Building a superpotential for the Gaussian well, one function at a time

In the continuum in three dimensions, H = −∇² + V(r) (ħ = 1, mass ½), with V(r) = −150e^(−r²). Bound the lowest level E with ℓ = 0 and with ℓ = 1 by factorizing H. Errors are relative to the binding energy.

Bounds are rounded outwards (lower ones down, upper ones up). Errors come from the printed numbers, unless stated otherwise.

For ℓ = 0 and any φ(r), let A = d/dr − 1/r + φ. On reduced radial functions H = A†A + L, where L = V + φ′ + 2φ/r − φ², so E ≥ inf L (Barta), as A†A ≥ 0. If the solution of Au = 0 has a finite norm and energy, it gives the upper bound ⟨L⟩. Maximizing inf L is a convex problem. Of 27 candidate terms, each step adds the one that does best and can be rounded and proved in interval arithmetic, with near ties going to the shorter formula. A few of the others, picked by rank, are compared with it, using unrounded and uncertified optima. The tables give each step's bounds, L at a few radii, and the time to round and prove the lower bound. Errors are measured from the middle of the node count's interval.

1. Alone, r/(1 + r²) leaves an error of 1.6%. Using r e^(−r²) instead would make it 1.2 times as large, and using r/√(1 + r²) instead would make it 1.3 times as large. With φ = 12r/(1 + r²), L = 36/(1 + r²) − 168r²/(1 + r²)² − 150e^(−r²) ≥ −117, tightest at r ≈ 0.35. Here u = r (1 + r²)⁻⁶.
2. Adding r e^(−4r²) removes 80% of the error. That gain would be 80% as large with r/√(1 + r²), under 1% with 1/√r and under 1% with a constant. With φ = 14.7r/(1 + r²) − 3.2r e^(−4r²), L = 44.1/(1 + r²) − 245.49r²/(1 + r²)² − 150e^(−r²) − 9.6e^(−4r²) + 25.6r²e^(−4r²) + 94.08r²e^(−4r²)/(1 + r²) − 10.24r²e^(−8r²) ≥ −115.54, tightest at r ≈ 0.44. Here u = r (1 + r²)^(−7.35) exp(−0.4e^(−4r²)).
3. Adding r e^(−r²) removes 79% of the error. That gain would be 88% as large with r/√(0.25 + r²), 34% with e^(−r) and 21% with 1/r. With φ = 27.8125r/(1 + r²) − 2.95r e^(−4r²) − 13.277r e^(−r²), φ′ = −27.8125(1 + r)(r − 1)/(1 + r²)² + 2.95(8r² − 1)e^(−4r²) + 13.277(2r² − 1)e^(−r²) and L ≥ −115.244, tightest at r ≈ 0 and 0.42.
4. Adding r/√(0.25 + r²) removes 66% of the error. That gain would be 99% as large with r/(0.25 + r²). With φ = 24r/(1 + r²) − 3.75r e^(−4r²) − 11.86r e^(−r²) + 1.616r/√(0.25 + r²), φ′ = −24(1 + r)(r − 1)/(1 + r²)² + (30r² − 3.75)e^(−4r²) + 11.86(2r² − 1)e^(−r²) + 3.232/(1 + 4r²)^(3/2) and L ≥ −115.193, tightest at r ≈ 0.23 and 0.50.
5. Adding r e^(−25r²) removes 34% of the error. That gain would be 62% as large with r/√(0.04 + r²). With φ = 21r/(1 + r²) − 4.26r e^(−4r²) − 10.88r e^(−r²) + 2.9128r/√(0.25 + r²) − 0.08r e^(−25r²), φ′ = −21(1 + r)(r − 1)/(1 + r²)² + 4.26(8r² − 1)e^(−4r²) + 10.88(2r² − 1)e^(−r²) + 5.8256/(1 + 4r²)^(3/2) + (4r² − 0.08)e^(−25r²) and L ≥ −115.184, tightest at r ≈ 0, 0.28, 0.55 and 1.6.

A validated node count gives −115.166412 < E < −115.166411.
step | lower | error | upper | error | L(0.06) | L(0.19) | L(0.33) | L(0.49) | L(0.8) | time
1 | −117 | 1.6% | −114.79 | 0.33% | −114.2 | −115.6 | −116.9 | −115.2 | −97.1 | 7 ms
2 | −115.54 | 0.32% | −115.131 | 0.031% | −115.47 | −115.32 | −115.39 | −115.46 | −107.30 | 30 ms
3 | −115.244 | 0.067% | −115.16556 | 0.00074% | −115.236 | −115.199 | −115.217 | −115.211 | −113.60 | 50 ms
4 | −115.193 | 0.023% | −115.16623 | 0.00016% | −115.144 | −115.188 | −115.180 | −115.192 | −114.358 | 70 ms
5 | −115.184 | 0.015% | −115.166321 | 0.000079% | −115.178 | −115.174 | −115.179 | −115.175 | −114.595 | 0.1 s

Refitting without one term multiplies the final unrounded error by 4.2 (r/(1 + r²)), 9.0 (r e^(−4r²)), 4.1 (r e^(−r²)), 2.7 (r/√(0.25 + r²)) and 1.6 (r e^(−25r²)). At step 4 the dual optimum (uncertified), the lowest-energy distribution that these terms can't rule out, puts probabilities 0.6061, 0.3923 and 0.0016 at r ≈ 0.232, 0.509 and 1.56. Its ⟨r⟩ ≈ 0.343 and ⟨V⟩ ≈ −132 compare with the true 0.340 and −132.

For ℓ = 1, L = V + φ′ + 4φ/r − φ².

1. Alone, r e^(−0.25r²) leaves an error of 0.17%. Using r e^(−0.5r) instead would make it 8.2 times as large, and using r/(4 + r²) instead would make it 20 times as large. With φ = 11.31r e^(−0.25r²), L = 56.55e^(−0.25r²) − 5.655r²e^(−0.25r²) − 127.9161r²e^(−0.5r²) − 150e^(−r²) ≥ −93.45, tightest at r ≈ 0 and 0.82.
2. Adding r e^(−4r²) removes 95% of the error. That gain would be 99% as large with r/√(0.25 + r²). With φ = 11.272r e^(−0.25r²) + 0.073r e^(−4r²), L = 56.36e^(−0.25r²) − 5.636r²e^(−0.25r²) − 127.057984r²e^(−0.5r²) − 150e^(−r²) + 0.365e^(−4r²) − 0.584r²e^(−4r²) − 1.645712r²e^(−4.25r²) − 0.005329r²e^(−8r²) ≥ −93.2961, tightest at r ≈ 0.34 and 0.66.
3. Adding r/√(0.25 + r²) removes 29% of the error. That gain would be 58% as large with r/(0.25 + r²). With φ = 11.45r e^(−0.25r²) + 0.186r e^(−4r²) − 0.1472r/√(0.25 + r²), φ′ = 5.725(2 − r²)e^(−0.25r²) + 0.186(1 − 8r²)e^(−4r²) − 0.2944/(1 + 4r²)^(3/2) and L ≥ −93.2938, tightest at r ≈ 0.41 and 0.68.

A validated node count gives −93.28824 < E < −93.28823.
step | lower | error | upper | error | L(0.1) | L(0.3) | L(0.45) | L(0.63) | L(0.9) | time
1 | −93.45 | 0.17% | u ∉ L² | – | −93.43 | −93.30 | −93.24 | −93.32 | −93.39 | 10 ms
2 | −93.2961 | 0.0084% | u ∉ L² | – | −93.2794 | −93.2949 | −93.2932 | −93.2955 | −93.119 | 50 ms
3 | −93.2938 | 0.0060% | u ∉ L² | – | −93.2901 | −93.2914 | −93.2934 | −93.2925 | −93.165 | 80 ms

At step 2 the dual optimum (uncertified), the lowest-energy distribution that these terms can't rule out, puts probabilities 0.633 and 0.367 at r ≈ 0.355 and 0.660. Its ⟨r⟩ ≈ 0.467 and ⟨V⟩ ≈ −119 compare with the true 0.465 and −119.